A moment bootstrap for the spinless t–V model on the frustrated diamond chain at n = 1/2

Spinless fermions move on an infinite one-dimensional lattice with sites A, B and C in each cell. Each cell's bonds, with the far end's cell offset in brackets, are of two types:
  α (sides): A–B, A–C, B–A(1), C–A(1), with t = 1, V = −1
  β (short diagonals): B–C, with t = 0.5, V = −0.5
Coordination numbers are 4 for A, and 3 for B and C.

  H = Σ_bonds [−t T_ij + V q_i q_j],

with T_ij = c†_i c_j + h.c. and q_i = n_i − ½. There are n = 1/2 fermions per site, or 3/2 per cell, and e is the ground-state energy per site. Which families of operators raise the lower bound on e most?

Bounds on e are rounded outwards (lower ones down, upper ones up), and a tiny safety margin can shift even round values. Gaps and percentages come from the rounded bounds.

For any operators O_a, the matrix ⟨O_a† O_b⟩ is positive semidefinite. The expectation values (moments) of a ground state averaged over the symmetries of H obey this. So the least energy of all symmetric moments that do, and that have the given density, is a lower bound, which a sum of squares certifies. Sites are named by position, so B1 is site B of cell 1. The equations of motion
  [c(A1), H] = −[c(B0) + c(C0) + c(B1) + c(C1)] − [q(B0) + q(C0) + q(B1) + q(C1)] c(A1),
  [c(B0), H] = −[c(A0) + c(A1)] − 0.5 c(C0) − [q(A0) + q(A1)] c(B0) − 0.5 q(C0) c(B0)
suggest which O to try.

Positive density matrices on single bonds, kept throughout, give e ≥ −1.12501. At that optimum the amplitudes g = ⟨c†_i c_j⟩ around site A have Σg² = 4 × 0.500² ≈ 1.000, above Pauli's limit ⟨n⟩(1 − ⟨n⟩) = 0.500 × 0.500 ≈ 0.250. Operators are taken from windows: those of radius 0 to 8, counted in bonds, around the sites A0 B0 C0 A1 B1 C1 A2 B2 hold 8, 12, 15, 18, …, 30 and 33 sites. Taking as O every c_i and c†_i in the largest window gives −0.68868. With windows of radius 0, 1, 2, 3, 5 and 8 this bound is −0.69987, −0.69290, −0.69146, −0.69081, −0.68951 and −0.68868.

Upper bounds come from trial states. Uncorrelated sites, filled at random, have energy 0. A Hartree–Fock state in a quadrupled cell (densities that differ by up to 0.54 on equivalent sites) gives e ≤ −0.57142. Matrix-product states of bond dimension 16 and 100 give e ≤ −0.56832 and −0.58651. Large domains of trial states with densities 1/3 and 2/3 give e ≤ −0.59089. A gap is the distance from a lower bound to −0.59089, relative to the energy 0.59089 gained over the uncorrelated sites.

Each round now tries every remaining family and keeps the best. One-site operators fill the window of radius 7, and the others that of radius 6, which has 43 bonds. Here a pair i, j is a bond; a triple i, j, k is any three connected sites; l is two bonds from i. Adjoints are included. The 7-site ρ is the density matrix of the sites A0 B0 C0 A1 B1 C1 A2. A ground state also has ⟨[H, O]⟩ = 0, which is tried for number-conserving O of low degree whose equation needs no new moments. Trials above a size limit were skipped. Each entry is the rise of the rounded lower bound, in percent of the distance 0.09779 from −0.68868 to the upper bound, and 0 stands for anything under 0.05.
family | new moments at first | round 1 | round 2 | round 3 | round 4
{n_i, c†_i c_j} | 246 | 69.0 | 6.9 | 0.5 | not tried
c_i c_j | 74 | 0 | 0 | 0 | 0
q_i c_j | 375 | 67.3 | 9.9 | kept | kept
q_i q_j | 72 | 0 | 0 | 0 | 0
c†_i c_j c_k | 1434 | 46.1 | not tried | not tried | not tried
q_i q_j c_k | 1482 | 13.7 | not tried | not tried | not tried
c_i c_j c_k | 195 | 0 | 0.1 | 0 | not tried
c†_i c_l | 131 | 0 | 0 | 0 | not tried
c_i c_l | 71 | 0 | 0 | 0 | 0
q_i c_l | 363 | 0 | 1.0 | 1.7 | kept
7-site ρ | 492 | 71.7 | kept | kept | kept
⟨[H, O]⟩ = 0 | 0 | no equations | 0.4 | 0.1 | 0.1
Once 7-site ρ is in, the gain from q_i c_l grows from 0% to 1.0%. Most of what {n_i, c†_i c_j} offered in round 1 is also supplied by 7-site ρ. Most of what q_i c_j offered in round 1 is also supplied by 7-site ρ.

In the ladder each row adds to those above it. The last columns are some uncertified means at one optimum. Sums and limits use their unrounded values.
added | moments | largest matrix | seconds for this solve alone | lower bound | gap | T_ij on α | q_i q_j on α | T_ij on β | q_i q_j on β | Σg² | Pauli's limit
bonds only | 6 | 2 | <0.1 | −1.12501 | 90% | 1.000 | −0.250 | 1.000 | −0.250 | 1.000 | 0.250
c_i | 46 | 33 | <0.1 | −0.68868 | 17% | 0.434 | 0.033 | 0.291 | 0.105 | 0.189 | 0.250
7-site ρ | 538 | 35 | 1 | −0.61859 | 4.7% | 0.415 | 0.012 | 0.294 | −0.001 | 0.172 | 0.250
q_i c_j | 860 | 119 | 3 | −0.60890 | 3.0% | 0.411 | 0.008 | 0.298 | 0.001 | 0.169 | 0.250
q_i c_l | 1538 | 199 | 12 | −0.60724 | 2.8% | 0.408 | 0.009 | 0.310 | −0.004 | 0.166 | 0.250
⟨[H, O]⟩ = 0 | 1538 | 199 | 12 | −0.60712 | 2.7% | 0.408 | 0.009 | 0.311 | −0.003 | 0.166 | 0.250

From the bound −0.60712 after round 4, leaving out q_i c_j costs 0.01030; c_i costs 0.00795; 7-site ρ costs 0.00761; q_i c_l costs 0.00173; ⟨[H, O]⟩ = 0 costs 0.00012.

The gap 0.01623 of the best bound splits among the terms of H by the difference of their uncertified means:
term | coefficient per site | mean in the bound | in the best trial state | part of the gap
T_ij on α bonds | −4/3 | 0.40751 | 0.41696 | −0.01260
q_i q_j on α bonds | −4/3 | 0.00928 | −0.00738 | 0.02221
T_ij on β bonds | −1/6 | 0.31095 | 0.27821 | 0.00546
q_i q_j on β bonds | −1/6 | −0.00255 | −0.00948 | 0.00116

Result: −0.60712 ≤ e ≤ −0.59089, a gap of 2.7%. The best single-domain mean-field energy found, −0.57142, is too high by 0.01947 to 0.03570.